Rydberg blockade on a trivalent cage of 3 quadrilaterals and 6 pentagons, at detuning Δ = 1

Among 14 atoms, the blockaded pairs are the path 1–2–…–14, 1–7, 1–13, 2–6, 3–14, 4–10, 5–9, 8–12, 11–14. No such pair may be doubly excited. In units of half the Rabi frequency, H = −Σ σˣᵢ − Δk on the allowed configurations, where k counts excited atoms and Δ = 1. Bound the lowest energy E₀.

Bounds, including those on Hψ/ψ, ⟨k⟩ and the cliques' levels, are rounded outwards (lower ones down, upper ones up). Widths come from the printed bounds.

Keeping the blockade only inside the cliques {1,2}, {3,14}, {4,5}, {6,7}, {8,9}, {10,11}, {12,13} enlarges the space, which can only lower the energy. Each clique is then a superatom whose drive grows as √size, with lowest level −(1 + √(1 + 4×2))/2 = −2, so E₀ ≥ −7×2 = −14.

Off-diagonal elements are ≤ 0, so E₀ ≥ min Hψ/ψ for any ψ > 0 (Barta). The N(k) configurations with k excitations leave at most F(k) atoms free to be excited. Take ψ = 0.9ᵏ. Then Hψ/ψ (last column) is lowest for an excited set that leaves the most free:
k | N | such a set | its free atoms | F | −k/0.9 − k − 0.9F ≥
0 | 1 | {} | {1…14} | 14 | −12.6
1 | 14 | {1} | {3,4,5,6,8…12,14} | 10 | −11.12
2 | 70 | {1,6} | {3,4,8…12,14} | 8 | −11.43
3 | 154 | {1,3,6} | {8…12} | 5 | −10.84
4 | 150 | {2,4,7,9} | {11,12,13,14} | 4 | −12.05
5 | 56 | {1,4,6,9,12} | {14} | 1 | −11.46
6 | 4 | {1,4,6,9,12,14} | {} | 0 | −12.67
So this ψ gives E₀ ≥ −12.67. From above, ψ = 0.9ᵏ weights the rows by N×0.81ᵏ ≈ 1, 11.3, 45.9, 81.8, 64.6, 19.5, 1.13. The unrounded weights give ⟨k⟩ ≥ 3.157, so E₀ ≤ −(1 + 2/0.9)⟨k⟩ ≤ −10.17.

Now let ψ be any function of k. Barta gives E₀ ≥ −11.51 if every ratio r(k) = ψ(k+1)/ψ(k) has F(k)r(k) ≤ 11.51 − k − k/r(k−1). Rounding each down:
  r(0) = 11.51/14 → 0.822
  r(1) = (11.51 − 1 − 1/0.822)/10 → 0.929
  r(2) = (11.51 − 2 − 2/0.929)/8 → 0.919
  r(3) = (11.51 − 3 − 3/0.919)/5 → 1.049
  r(4) = (11.51 − 4 − 4/1.049)/4 → 0.924
  r(5) = (11.51 − 5 − 5/0.924)/1 → 1.098
and finally 11.51 − 6 − 6/1.098 ≈ 0.046 ≥ 0. This is a tridiagonal eigenproblem with squared off-diagonals (k+1)F(k) = 14, 20, 24, 20, 20, 6. Rayleigh's upper bound replaces F(k) by its mean (k+1)N(k+1)/N(k), giving 14, 2²×70/14 ≈ 20.0, 3²×154/70 ≈ 19.8, 4²×150/154 ≈ 15.6, 5²×56/150 ≈ 9.33, 6²×4/56 ≈ 2.57.

Or each excited atom brings its own factor:
atoms | neighbours | factor | true occupation ≈
1, 5, 6, 10, 11, 13 | 1: {2,7,13} | 0.83 | 0.17
2, 4, 7, 9, 12, 14 | 2: {1,3,6} | 1.04 | 0.39
3, 8 | 3: {2,4,14} | 0.55 | 0.08
Of the 449 configurations, none is worse than the first of these three:
  none excited, all free: −6×0.83 − 6×1.04 − 2×0.55 ≥ −12.320
  {2,4,7,9,11,13} excited, none free: −6 − 4/1.04 − 2/0.83 ≥ −12.256
  {1,3,5,8,10} excited, none free: −5 − 3/0.83 − 2/0.55 ≥ −12.251
So E₀ ≥ −12.320, against −12.67 with one factor.

Barta's and Rayleigh's bounds, each optimized separately, with parameters counted after symmetry and widths relative to the 4.3893 that driving provably gains below −6:
  ψ(k), from the two tridiagonal eigenvalues (6 parameters): [−11.5067, −10.2152], 29%
  a factor per excited atom (3 parameters): [−12.2774, −10.2434], 46%
  × a function of k (8 parameters): [−11.4670, −10.2873], 27%
  × a factor per free atom (11 parameters): [−10.6398, −10.3779], 6.0%
  × second-neighbour pair factors (16 parameters): [−10.5642, −10.3786], 4.2%
  eigenvector (all 449 configurations): [−10.3894, −10.3893]

Elsewhere ψ(k) gives [−2.94, −2.91] at Δ = −4, [−8.24, −7.50] at Δ = 0, [−15.68, −14.06] at Δ = 2 and [−120.31, −120.12] at Δ = 20. For large Δ the ends approach −6Δ − 6/Δ and −6Δ − 2.57/Δ.